Order of two Bloch levels at L in a hexagonal lattice with space group P6̄m2

A particle in the infinite continuum has H = −∇² + V, with

V = −0.05 C₁ − 0.05 C₂
C₁ = sin x − sin y − sin(x − y)
C₂ = [sin x − sin y − sin(x − y)] cos z

The coordinates are the phases bᵢ·r of the cell's reciprocal basis, so ∇² = ∂x² + ∂x∂y + ∂y² + 0.5∂z², with energies in units of ħ²b₁²/2m. Reciprocal vectors G = (h, j, l) have integer entries, and |G|² = h² + hj + j² + 0.5l².

At Bloch vector k = (1/2, 0, 1/2), sector A is odd under (x, y, z) → (x, y, −z) and (x, x − y, z). Sector B is even under (x, y, −z), and odd under (x, x − y, z). Bound their lowest levels, E_A and E_B, and Δ = E_B − E_A.

Bounds and percentage ranges are rounded outwards (lower limits down, upper ones up), and each term in a sum's upper bound is rounded up. Percentages, and bounds on Δ for this V, come from the printed numbers.

Term by term V ≥ −(0.05×3 + 0.05×3) = −0.3, and subdividing the cell proves V ≥ v = −0.26.

Sector A has symmetrized waves of kinetic energy 0.875, 1.875, 1.875, …, of which five are needed.

function | kinetic energy t | mean square
f₁ = sin(x/2 − y) sin(z/2) | 0.875 | 1/4
f₂ = cos(3x/2 − y) sin(z/2) − cos(x/2 + y) sin(z/2) | 1.875 | 1/2
f₃ = cos(3x/2 − y) sin(3z/2) − cos(x/2 + y) sin(3z/2) | 2.875 | 1/2
f₄ = cos(3x/2 − 2y) sin(z/2) − cos(x/2 − 2y) sin(z/2) | 3.375 | 1/2
f₅ = cos(3x/2 − 2y) sin(3z/2) − cos(x/2 − 2y) sin(3z/2) | 4.375 | 1/2

C₁f₁ = −(1/2) f₂ + (1/2) f₄
C₂f₁ = (1/4) f₂ − (1/4) f₃ − (1/4) f₄ + (1/4) f₅
Vf₁ = 0.0125 f₂ + 0.0125 f₃ − 0.0125 f₄ − 0.0125 f₅

So f₁ has energy θ = 0.875, and squared couplings (after normalization) w₂ = 0.0125²×2 = 0.0003125, w₃ = 0.0125²×2 = 0.0003125, w₄ = 0.0125²×2 = 0.0003125 and w₅ = 0.0125²×2 = 0.0003125. Orthogonal to f₁, H ≥ t + v ≥ 1.875 − 0.26 = 1.615. By the Schur complement, any E below 1.615 with Σ w/(t + v − E) ≤ θ − E is a lower bound. At E = 0.8741 the sum is 0.0003125/0.7409 + 0.0003125/1.7409 + 0.0003125/2.2409 + 0.0003125/3.2409 ≤ 0.00043 + 0.00018 + 0.00014 + 0.00010 = 0.00085, and θ − E = 0.0009, so E_A ≥ 0.8741. Temple's inequality, with variance Σw = 0.00125 and the second level at least 1.615, gives 0.875 − 0.00125/0.74 ≥ 0.8733. V averages 0 in f₂, so f₁ + u f₂ has energy (0.875 + 0.05 u + 3.75 u²)/(1 + 2 u²), and u = −0.012 gives E_A ≤ 0.8747.

Sector B starts at t = 0.875, 1.875, 1.875, …, of which five are needed.

function | t | mean square
g₁ = sin(x/2 − y) cos(z/2) | 0.875 | 1/4
g₂ = cos(3x/2 − y) cos(z/2) − cos(x/2 + y) cos(z/2) | 1.875 | 1/2
g₃ = cos(3x/2 − y) cos(3z/2) − cos(x/2 + y) cos(3z/2) | 2.875 | 1/2
g₄ = cos(3x/2 − 2y) cos(z/2) − cos(x/2 − 2y) cos(z/2) | 3.375 | 1/2
g₅ = cos(3x/2 − 2y) cos(3z/2) − cos(x/2 − 2y) cos(3z/2) | 4.375 | 1/2

C₁g₁ = −(1/2) g₂ + (1/2) g₄
C₂g₁ = −(1/4) g₂ − (1/4) g₃ + (1/4) g₄ + (1/4) g₅
Vg₁ = 0.0375 g₂ + 0.0125 g₃ − 0.0375 g₄ − 0.0125 g₅

Here θ = 0.875, and w₂ = 0.0375²×2 = 0.0028125, w₃ = 0.0125²×2 = 0.0003125, w₄ = 0.0375²×2 = 0.0028125 and w₅ = 0.0125²×2 = 0.0003125. E must stay below 1.875 − 0.26 = 1.615. At E = 0.8696 the sum is 0.0028125/0.7454 + 0.0003125/1.7454 + 0.0028125/2.2454 + 0.0003125/3.2454 ≤ 0.00378 + 0.00018 + 0.00126 + 0.00010 = 0.00532, and θ − E = 0.0054, so E_B ≥ 0.8696. Temple's inequality, with variance Σw = 0.00625, gives 0.875 − 0.00625/0.74 ≥ 0.8665. V averages 0 in g₂, so g₁ + u g₂ has energy (0.875 + 0.15 u + 3.75 u²)/(1 + 2 u²), and u = −0.037 gives E_B ≤ 0.8722.

So far −0.0051 ≤ Δ ≤ −0.0019, which already puts B lower. Now let P project on a sector's n functions of least kinetic energy, listed above or not. Ritz's upper bound ignores the rest. Schur's lower bound keeps the couplings to them, but lowers V to −0.26 among them. Aronszajn's lowers W = V + 0.26 ≥ 0 to WP(PWP)⁻¹PW, and also bounds the second level, which Temple's inequality needs.

sector | n | Ritz (upper) | Schur | Aronszajn | Temple | (upper − best lower)/splitting | time
A | 1 | 0.87500 | 0.87416 | 0.87416 | 0.87331 | 24% | 4 ms
A | 4 | 0.87469 | 0.87427 | 0.87427 | 0.87373 | 12% | 4 ms
A | 9 | 0.874406 | 0.874308 | 0.874309 | 0.874085 | 2.8% | 4 ms
A | 23 | 0.87431594 | 0.87431589 | 0.87431589 | 0.87431566 | 0.0014% | 6 ms
B | 1 | 0.8750 | 0.8696 | 0.8698 | 0.8665 | 149% | 4 ms
B | 4 | 0.8722 | 0.8706 | 0.8706 | 0.8686 | 46% | 9 ms
B | 9 | 0.87092 | 0.87081 | 0.87081 | 0.87057 | 3.1% | 5 ms
B | 23 | 0.87081949 | 0.87081904 | 0.87081905 | 0.87081671 | 0.013% | 6 ms
B | 54 | 0.87081907 | 0.87081906 | 0.87081906 | 0.87081906 | 0.00029% | 10 ms

Hence −0.00349688 ≤ Δ ≤ −0.00349682, and B is lower. Among all the levels at this k (uncertified), E_B is band 5.

First-order perturbation theory gives Δ = 0, missing the splitting. Second order gives 0.875 − 0.0003125/1 − 0.0003125/2 − 0.0003125/2.5 − 0.0003125/3.5 ≈ 0.87431696 for A, which is provably too high, by 0.029% to 0.031% of |Δ|. For B it gives 0.875 − 0.0028125/1 − 0.0003125/2 − 0.0028125/2.5 − 0.0003125/3.5 ≈ 0.87081696, which is provably too low, by about 0.060% of |Δ|.

With λV in place of V, the two unrounded second-order sums predict Δ ≈ −0.0035 λ².

λ | predicted | certified Δ
−1 | −0.00350 | [−0.00350, −0.00349]
0.25 | −0.000219 | [−0.000219, −0.000218]
0.5 | −0.000875 | [−0.000875, −0.000874]
1 | −0.00350 | [−0.00350, −0.00349]
2 | −0.0140 | [−0.0140, −0.0139]
4 | −0.0560 | [−0.0552, −0.0551]